Density-matrix bounds for HNCHOH as it twists about C–N, (4e, 4o)

The model geometry is planar Cs, with these bond lengths in Å: C–N 1.25; C–O 1.33; N–H1 1.01; C–H2 1.10; O–H3 0.97. Angles: O–C–N 121°, H2–C–N 128°, H1–N–C 116°, H3–O–C 108°. Dihedrals: O–C–N–H1 180°, H3–O–C–N 0°. From there the two halves turn rigidly about C–N, until the dihedral H1–N–C–O is θ = 0°, 30°, 60°, 90°, 120°, 150° and 180°. At each point H is the Coulomb Hamiltonian of 4 electrons in the 4 natural orbitals of a singlet CASSCF/cc-pVDZ solution, with 10 inner orbitals kept full. This finite model is defined by its integrals in double precision, and its lower bounds say nothing about the continuum.

Orbitals at 180° (main atomic weights):
1: σ(C–N); N 2p 54%, C 2p 28%
2: π(C–N); N 2p 61%, C 2p 36%
3: π*(C–N); C 2p 54%, N 2p 38%
4: σ*(C–N); N 2p 27%, C 2s 26%, C 2p 25%

E(θ) is H's lowest singlet eigenvalue, in millihartree (mEh) from −168.926 hartree. The correlation energy will mean its depth below the restricted Hartree–Fock solution of H that is reached from Φ, the closed-shell determinant of these orbitals with most weight in that state. How do the lower bounds hold up along this path, and do MP2 or coupled cluster fall below them?

Energy bounds are rounded outwards (lower ones down, upper ones up), and MP2, CCSD and CCSD(T) energies towards E. The bounds' gaps, and the percentages that follow, come from the printed numbers.

⟨H⟩ is linear in the one- and two-electron density matrices (the moments), so its minimum under conditions that every state obeys is a lower bound, here certified in interval arithmetic. The minimizing moments are called the optimum. With annihilators a, occupations n = a†a and their total N, ⟨B†B⟩ ≥ 0 for any linear combination B of monomials aa (D), a†a† (Q) or a†a (G). For aaa (T1) or a†aa (T2), the three-electron terms cancel in ⟨B†B + BB†⟩ ≥ 0. The moments are spin-invariant, and obey the sum rules ⟨X(N − 4)⟩ = ⟨XS_z⟩ = 0 for X = 1 or a†a.

Full CI gives the trial state Ψ, which is numerically exact, so the gaps below are the lower bounds' own slack.
θ | natural occupations | weight of Φ | correlation energy | E ≤
0° | 1.98 1.94 0.06 0.02 | 0.96 | 59.6 | −49.567
30° | 1.98 1.94 0.06 0.02 | 0.96 | 59.6 | −38.511
60° | 1.98 1.94 0.06 0.02 | 0.96 | 58.1 | −10.005
90° | 1.98 1.95 0.05 0.02 | 0.97 | 53.0 | 10.436
120° | 1.98 1.94 0.06 0.02 | 0.96 | 58.4 | −16.484
150° | 1.98 1.94 0.06 0.02 | 0.96 | 59.5 | −47.820
180° | 1.98 1.94 0.06 0.02 | 0.96 | 59.5 | −60.033

Lower bounds, with each gap as a share of the correlation energy:
θ | DQ | DQG | DQG+T1 | DQG+T1+T2
0° | −167.4 (198%) | −50.776 (2.0%) | −50.023 (0.77%) | −49.580 (0.022%)
30° | −155.2 (196%) | −39.739 (2.1%) | −38.961 (0.76%) | −38.524 (0.022%)
60° | −122.6 (194%) | −11.235 (2.1%) | −10.432 (0.73%) | −10.017 (0.021%)
90° | −94.1 (197%) | 9.229 (2.3%) | 10.055 (0.72%) | 10.429 (0.013%)
120° | −132.4 (198%) | −17.710 (2.1%) | −16.944 (0.79%) | −16.499 (0.026%)
150° | −166.8 (200%) | −49.028 (2.0%) | −48.295 (0.80%) | −47.835 (0.025%)
180° | −179.8 (201%) | −61.222 (2.0%) | −60.512 (0.81%) | −60.049 (0.027%)
mean seconds | 0.01 | 0.02 | 0.02 | 0.07

Next is the DQG optimum, uncertified. An eigenvalue is the least value of a condition's mean square over B with coefficients of norm 1 (– if above −10⁻⁵).
θ | DQG gap | largest difference from Ψ's occupations | T1 eigenvalue | T2 eigenvalue | gap closed by T1
0° | 1.209 | 0.0032 | −0.0017 | −0.0029 | 62%
30° | 1.228 | 0.0034 | −0.0018 | −0.0031 | 63%
60° | 1.230 | 0.0033 | −0.0023 | −0.0037 | 65%
90° | 1.207 | 0.0023 | −0.0030 | −0.0045 | 68%
120° | 1.226 | 0.0031 | −0.0023 | −0.0037 | 62%
150° | 1.208 | 0.0033 | −0.0018 | −0.0030 | 61%
180° | 1.189 | 0.0031 | −0.0016 | −0.0027 | 60%

At 60°, where the DQG gap is largest in mEh, Ψ has the leading weights |2200⟩ 0.962, |2020⟩ 0.025, |1111⟩ 0.0090 (digits are occupations of that point's natural orbitals, in order). The DQG optimum violates T1, for example on orbitals 1 [σ(C–N)], 2 [π(C–N)], 3 [π*(C–N, C–O)] and 4 [σ*(C–N)]. Take B₁ = a₃↓a₂↑a₁↑ and B₂ = a₄↑a₁↓a₁↑ (braces are anticommutators).
rounded mean of | Ψ | DQG
{B₁†, B₁} = n₁↑n₂↑n₃↓ + (1−n₁↑)(1−n₂↑)(1−n₃↓) = 1 − n₁↑ − n₂↑ − n₃↓ + n₁↑n₂↑ + n₁↑n₃↓ + n₂↑n₃↓ | 0.0024 | 0.0017
{B₂†, B₂} = n₁↑n₁↓n₄↑ + (1−n₁↑)(1−n₁↓)(1−n₄↑) | 0.0004 | 0.0000
{B₁†, B₂} = [n₁↑ + (1−n₁↑)]a†₂↑a†₃↓a₄↑a₁↓ = a†₂↑a†₃↓a₄↑a₁↓ | −0.0010 | −0.0013
For B = B₁ + 2B₂, the last column gives ⟨B†B + BB†⟩ = 0.0017 + 4×0.0000 − 4×0.0013 = −0.0035, against 0.0000 in Ψ. Alone, this 2×2 block gives E ≥ −11.180, closing 4.5% of the gap.

At 90°, Ψ has the leading weights |2200⟩ 0.967, |2020⟩ 0.021, |1111⟩ 0.0080. The DQG optimum violates T1, for example on orbitals 1 [σ(C–N)], 2 [π(C–N)], 3 [π*(C–N, C–O)] and 4 [σ*(C–N)]. Take B₁ = a₃↓a₂↑a₁↑ and B₂ = a₄↑a₁↓a₁↑.
rounded mean of | Ψ | DQG
{B₁†, B₁} = n₁↑n₂↑n₃↓ + (1−n₁↑)(1−n₂↑)(1−n₃↓) = 1 − n₁↑ − n₂↑ − n₃↓ + n₁↑n₂↑ + n₁↑n₃↓ + n₂↑n₃↓ | 0.0025 | 0.0023
{B₂†, B₂} = n₁↑n₁↓n₄↑ + (1−n₁↑)(1−n₁↓)(1−n₄↑) | 0.0005 | −0.0001
{B₁†, B₂} = [n₁↑ + (1−n₁↑)]a†₂↑a†₃↓a₄↑a₁↓ = a†₂↑a†₃↓a₄↑a₁↓ | 0.0011 | 0.0021
The last column's −0.0001 for B₂ is already impossible, and the cross term makes it worse. For B = B₁ − B₂, ⟨B†B + BB†⟩ = 0.0023 − 0.0001 − 2×0.0021 = −0.0020, against 0.0008 in Ψ. Alone, this 2×2 block gives E ≥ 9.381, closing 13% of the gap.

At 180°, Ψ has the leading weights |2200⟩ 0.963, |2020⟩ 0.023, |1111⟩ 0.0099. The DQG optimum violates T1, for example on orbitals 2 [π(C–N)], 3 [π*(C–N)] and 4 [σ*(C–N)]. Take B₁ = a₄↑a₃↑a₂↓ and B₂ = a₄↓a₃↑a₂↑.
rounded mean of | Ψ | DQG
{B₁†, B₁} = n₂↓n₃↑n₄↑ + (1−n₂↓)(1−n₃↑)(1−n₄↑) = 1 − n₂↓ − n₃↑ − n₄↑ + n₂↓n₃↑ + n₂↓n₄↑ + n₃↑n₄↑ | 0.00256 | 0.00179
{B₂†, B₂} = n₂↑n₃↑n₄↓ + (1−n₂↑)(1−n₃↑)(1−n₄↓) | 0.00087 | 0.00074
{B₁†, B₂} = [n₃↑ + (1−n₃↑)]a†₂↓a†₄↑a₄↓a₂↑ = a†₂↓a†₄↑a₄↓a₂↑ | 0.00150 | 0.00165
For B = B₁ − B₂, the last column gives ⟨B†B + BB†⟩ = 0.00179 + 0.00074 − 2×0.00165 = −0.00077, against 0.00043 in Ψ. Alone, this 2×2 block gives E ≥ −61.159, closing 5.3% of the gap.

MP2, CCSD (iterated from the CISD amplitudes) and CCSD(T) are floating-point values for the same H, on the restricted Hartree–Fock solution that Φ relaxes to.
θ | HOMO–LUMO gap (hartree) | MP2 | CCSD | CCSD(T)
0° | 0.78 | −36.7 | −49.35 | −49.398
30° | 0.77 | −25.5 | −38.26 | −38.337
60° | 0.76 | 2.9 | −9.67 | −9.827
90° | 0.79 | 21.9 | 10.84 | 10.601
120° | 0.77 | −3.9 | −16.13 | −16.295
150° | 0.77 | −35.1 | −47.56 | −47.640
180° | 0.78 | −47.5 | −59.81 | −59.858
All the values shown lie above the upper bounds, and so above E.

One point's lower bound and another's upper bound enclose E(90°) − E(180°), which the trial energies put at 70.469.
conditions | at least | at most | width over that
DQG | 9.229 − (−60.033) = 69.262 | 10.436 − (−61.222) = 71.658 | 3.4%
DQG+T1 | 10.055 − (−60.033) = 70.088 | 10.436 − (−60.512) = 70.948 | 1.2%
DQG+T1+T2 | 10.429 − (−60.033) = 70.462 | 10.436 − (−60.049) = 70.485 | 0.033%
DQG proves that 180° is the lowest of these points in this orbital space, whereas DQ cannot rule out 0°, 30°, 60°, 90°, 120° or 150°.